Entropy of multiple bonds with restricted valence on the square lattice

Each edge of the infinite square lattice has a bond order from 0 to 3, and the four orders at a vertex must sum to 0, 1, 2, 3, 4, 5, 6, 7 or 8. All such assignments have weight 1. Bound κ = lim Z^(1/N), where Z sums these weights on a rectangle of N vertices, with the outgoing edges free. The entropy per vertex is ln κ.

Bounds are rounded outwards (lower ones down, upper ones up), and the gaps between them come from the printed numbers.

Let λₙ and μₙ be the growth factors of Z per row on an open strip and on a cylinder, with rows of n vertices. Building Z column by column instead uses a matrix S that is symmetric, because the weights are mirror symmetric. Rayleigh's principle for S, with half of a strip as trial vector, gives κ^(n−m) ≥ λₙ/λₘ for even m < n, and tr Sⁿ gives κⁿ ≤ μₙ for even n (Calkin–Wilf).

Each growth factor is the top eigenvalue of a transfer matrix T, in which a row stands for the n edges that lead to the next. Rows equivalent under spatial symmetry form one class. Entry (i, j) sums the weights of all rows of class j that can follow one of class i. Rows that are forbidden, or that nothing can follow, are left out.

With no vertices a row is one free edge, so λ₀ = 4.
Strip of 1, on 0, 1, 2, 3: T = [16 16 16 15; 16 16 15 13; 16 15 13 10; 15 13 10 6] maps (47, 45, 41, 34) to (2638, 2529, 2300, 1904), so 1904/34 ≤ λ₁ ≤ 2529/45. Numerically, λ₁ ≈ 56.120.
Strip of 2, on 00, 01, 02, 03, 11, 12, 13, 22, 23, 33: T = [64 128 128 120 64 128 120 64 120 57; 64 128 124 112 64 124 112 60 109 50; 64 124 116 100 60 112 97 52 90 39; 60 112 100 81 52 92 74 40 63 24; 64 128 120 104 64 120 104 57 100 45; 64 124 112 92 60 109 90 50 84 36; 60 112 97 74 52 90 69 39 60 23; 64 120 104 80 57 100 78 45 72 30; 60 109 90 63 50 84 60 36 53 20; 57 100 78 48 45 72 46 30 40 14] maps (50, 48, 44, 36, 46, 42, 35, 39, 33, 28) to (39868, 38241, 34805, 28849, 36775, 33610, 28040, 30939, 26101, 22396), so 26101/33 ≤ λ₂ ≤ 28849/36. Numerically, λ₂ ≈ 796.94.
Cylinder of 2, joined both ways round, on 00, 01, 02, 03, 11, 12, 13, 22, 23, 33: T = [16 32 32 30 16 32 30 16 30 15; 16 32 31 28 16 31 28 15 28 13; 16 31 29 25 15 28 25 13 23 10; 15 28 25 21 13 23 19 10 16 6; 16 32 30 26 16 30 26 15 26 13; 16 31 28 23 15 28 23 13 23 10; 15 28 25 19 13 23 19 10 16 6; 16 30 26 20 15 26 20 13 20 10; 15 28 23 16 13 23 16 10 16 6; 15 26 20 12 13 20 12 10 12 6] maps (57, 55, 50, 41, 53, 49, 41, 46, 39, 35) to (11579, 11122, 10129, 8395, 10781, 9915, 8313, 9299, 7967, 7076), so 9299/46 ≤ μ₂ ≤ 8395/41. Numerically, μ₂ ≈ 202.94.

Each eigenvalue lies between a Rayleigh quotient and the largest ratio (Tv)ᵢ/vᵢ of a positive vector (Collatz–Wielandt), and what follows uses those enclosures unrounded, or the exact values. The table takes the best m, and gives the least gap so far in ln κ over the entropy, Δ ≈ 2.65 per vertex. The time at n = 5 includes finding μ₅.
n | m | κ ≥ | κ ≤ | gap/Δ | time
1 | 0 | 14.0301 | – | – | <0.01 s
2 | 0 | 14.1150 | 14.2458 | 0.35% | <0.01 s
3 | 2 | 14.1878 | – | 0.15% | <0.01 s
4 | 2 | 14.18833 | 14.18898 | 0.0017% | 0.02 s
5 | 4 | 14.18873 | – | 0.00066% | 0.07 s
6 | 4 | 14.1887334 | 14.1887371 | 9.8×10⁻⁶% | 0.3 s
7 | 6 | 14.1887356 | – | 4.0×10⁻⁶% | 0.3 s
8 | 6 | 14.188735677 | 14.188735700 | 6.1×10⁻⁸% | 7 s

Parity matters here: λ₂/λ₁ = 14.200 exceeds κ and μ₃^(1/3) = 14.1853 is below κ. The trial vector may also weight the states 0, 1, 2, 3 along each side of the strip: (9, 9, 8, 7) lifts √(λ₂/λ₀) from 14.1150 to 14.1863, and (3, 2, 3, 2) lifts √(λ₄/λ₂) from 14.188331 to 14.188723.

Altogether 2.6524483876 ≤ ln κ ≤ 2.6524483893. With activities exp(∓0.0001/2) for state 3, μ₈ gives κ ≤ 14.188489379 and κ ≤ 14.188982032. By convexity, with κ ≥ 14.188735677, its share ρ of the edges obeys 0.173588 ≤ ρ ≤ 0.173626.